Chiral 3-state clock chain, with J₁, J₂, J₃ and D₂

An infinite chain has angles φ that are multiples of 120°. The energy is the sum over i of w = J₁·2cos(φᵢ − φᵢ₋₁) + J₂·2cos(φᵢ − φᵢ₋₂) + J₃·2cos(φᵢ − φᵢ₋₃) + D₂·2cos(φᵢ − φᵢ₋₂ − 120°). Bound the least energy per site, E₀, over all sequences, for (J₁, J₂, J₃, D₂) = (6, 2, 2, −1), (−8, −1, 4, 8) and (7, 9, 5, 8).

Only the turns φᵢ − φᵢ₋₁ matter. Write each as a digit, in units of 120°. A sequence is a walk v → v′ on 9 states, the last two symbols, and w(x) is the cost of appending x. For any function u, u(v′) − u(v) telescopes, so E₀ ≥ min [w + u(v′) − u(v)] over all steps. Any cycle's mean cost is an upper bound, and the best u reaches the minimum mean cycle.

For (6, 2, 2, −1), no step is cheaper than appending 1 to 00, so E₀ ≥ −6 − 2 − 2 − 2 = −12. Howard's policy iteration chooses one step p from each state, at first the cheapest. It keeps the best cycle, reroutes the states that miss it, and solves u(v) = w − (cycle mean) + u(v′) along p. The next round takes the steps of least w + u(v′). The table gives each round's p, after rerouting, and its u.

v | w(0) | w(1) | w(2) | p₁ | u₁ | p₂ | u₂
00 | 21 | −12 | −9 | 2 | −9 | 1 | −15/2
01 | 6 | −9 | 3 | 1 | −6 | 1 | −9/4
02 | 9 | 3 | −12 | 2 | −6 | 2 | −15/4
10 | 15 | −12 | −3 | 2 | −3 | 1 | −15/2
11 | 6 | −3 | −3 | 2 | −3 | 2 | 0
12 | 15 | −3 | −12 | 2 | −6 | 2 | −15/4
20 | 15 | −6 | −9 | 2 | −9 | 2 | −6
21 | 12 | −9 | −3 | 1 | −6 | 1 | −9/4
22 | 9 | −3 | −6 | 2 | 0 | 1 | 3/2

Gaps are relative to the full range of the energy per site, from the minimum to the maximum mean cycle, 111/4.
Round 1: repeating (2) gives E₀ ≤ −6. The worst step, 10 → 01, gives E₀ ≥ −12 − 6 + 3 = −15, a gap of 32%.
Round 2: repeating (2211) gives E₀ ≤ −27/4. Take u = u₂. Then no excess Δ = w + u(v′) − u(v) + 27/4 is negative:

v | u | Δ(0) | Δ(1) | Δ(2)
00 | −15/2 | 111/4 | 0 | 3/2
01 | −9/4 | 15/2 | 0 | 33/4
02 | −15/4 | 27/2 | 45/4 | 0
10 | −15/2 | 87/4 | 0 | 15/2
11 | 0 | 21/4 | 15/4 | 0
12 | −15/4 | 39/2 | 21/4 | 0
20 | −6 | 81/4 | 9/2 | 0
21 | −9/4 | 27/2 | 0 | 9/4
22 | 3/2 | 33/4 | 0 | 3/4

Δ vanishes along 22 → 21 → 11 → 12 → 22, which repeats (1122), so E₀ = (2J₂ − 4J₁ − 4J₃ − D₂)/4 = −27/4. No other cycle ties. A cheapest fault, …(1122) 2 (1122)…, pays 3/4 on 22 → 22. Now vary J₂ alone. As E₀ is concave, certificates at the crossings and limits (not shown) prove the whole table.

a ground state | E₀ | range
(12) | 2J₂ − 7 | J₂ ≤ −1
(122) | J₂ − 8 | −1 ≤ J₂ ≤ 1/2
(1122) | (2J₂ − 31)/4 | 1/2 ≤ J₂ ≤ 5/2
(2) | −4 − J₂ | J₂ ≥ 5/2

For (−8, −1, 4, 8), no step is cheaper than appending 0 to 10, so E₀ ≥ −16 − 2 − 4 − 8 = −30.

v | w(0) | w(1) | w(2) | p₁ | u₁ | p₂ | u₂ | p₃ | u₃
00 | −18 | 21 | −3 | 0 | 0 | 2 | 0 | 2 | 0
01 | −3 | −3 | 6 | 0 | 3 | 0 | 7 | 0 | 7
02 | −27 | 6 | 21 | 0 | −21 | 0 | −17 | 0 | −17
10 | −30 | 21 | 9 | 0 | −12 | 0 | −10 | 0 | −10
11 | −3 | 9 | −6 | 2 | 3 | 2 | 9 | 0 | 7
12 | −15 | −6 | 21 | 0 | −9 | 0 | −5 | 0 | −5
20 | −30 | 33 | −3 | 0 | −12 | 0 | −10 | 0 | −10
21 | 9 | −3 | −6 | 2 | 3 | 2 | 9 | 2 | 9
22 | −27 | −6 | 33 | 0 | −21 | 0 | −17 | 0 | −17

Gaps are relative to the full range, 53.
Round 1: repeating (0) gives E₀ ≤ −18. The worst step, 00 → 02, gives E₀ ≥ −3 − 21 = −24, a gap of 11%.
Round 2: repeating (200) gives E₀ ≤ −20. The worst step, 11 → 10, gives E₀ ≥ −3 − 10 − 9 = −22, a gap of 3.8%.
Round 3: repeating (200) gives E₀ ≤ −20. Take u = u₃. Then no excess Δ = w + u(v′) − u(v) + 20 is negative:

v | u | Δ(0) | Δ(1) | Δ(2)
00 | 0 | 2 | 48 | 0
01 | 7 | 0 | 17 | 14
02 | −17 | 0 | 52 | 41
10 | −10 | 0 | 58 | 22
11 | 7 | 0 | 29 | 2
12 | −5 | 0 | 28 | 29
20 | −10 | 0 | 70 | 10
21 | 9 | 10 | 15 | 0
22 | −17 | 0 | 40 | 53

Δ vanishes along 02 → 20 → 00 → 02, which repeats (002), so E₀ = J₁ − J₃ − D₂ = −20. No other cycle ties. A cheapest fault, …(002) 0002 (002)…, pays 2 on 00 → 00. Now vary J₂ alone.

a ground state | E₀ | range
(0) | 2J₂ − 16 | J₂ ≤ −2
(002) | −20 | −2 ≤ J₂ ≤ 4
(02) | −16 − J₂ | J₂ ≥ 4

For (7, 9, 5, 8), no step is cheaper than appending 2 to 00, so E₀ ≥ −7 − 9 − 5 − 8 = −29.

v | w(0) | w(1) | w(2) | p₁ | u₁
00 | 34 | −5 | −29 | 2 | −21/2
01 | 16 | −29 | 13 | 1 | 39/2
02 | −8 | 13 | −5 | 0 | 0
10 | 19 | −5 | −14 | 2 | 9/2
11 | 16 | −14 | −2 | 2 | 30
12 | 7 | −2 | −5 | 2 | 27/2
20 | 19 | 10 | −29 | 2 | −21/2
21 | 31 | −29 | −2 | 1 | 39/2
22 | −8 | −2 | 10 | 0 | 0

Round 1: repeating (02) gives E₀ ≤ −37/2. Take u = u₁. Then no excess Δ = w + u(v′) − u(v) + 37/2 is negative:

v | u | Δ(0) | Δ(1) | Δ(2)
00 | −21/2 | 105/2 | 87/2 | 0
01 | 39/2 | 39/2 | 0 | 51/2
02 | 0 | 0 | 51 | 27/2
10 | 9/2 | 45/2 | 57/2 | 0
11 | 30 | 9 | 9/2 | 0
12 | 27/2 | 3/2 | 45/2 | 0
20 | −21/2 | 75/2 | 117/2 | 0
21 | 39/2 | 69/2 | 0 | 21/2
22 | 0 | 0 | 36 | 57/2

Δ vanishes along 02 → 20 → 02, which repeats (02), so E₀ = (J₁ − 2J₂ − 2J₃ − 2D₂)/2 = −37/2. No other cycle ties. A cheapest fault, …(02) 202 (02)…, pays 27/2 on 02 → 22. Now vary D₂ alone.

a ground state | E₀ | range
(01) | (4D₂ − 21)/2 | D₂ ≤ −7/2
(011) | D₂ − 14 | −7/2 ≤ D₂ ≤ 0
(022) | −14 | 0 ≤ D₂ ≤ 7/2
(02) | (−21 − 2D₂)/2 | D₂ ≥ 7/2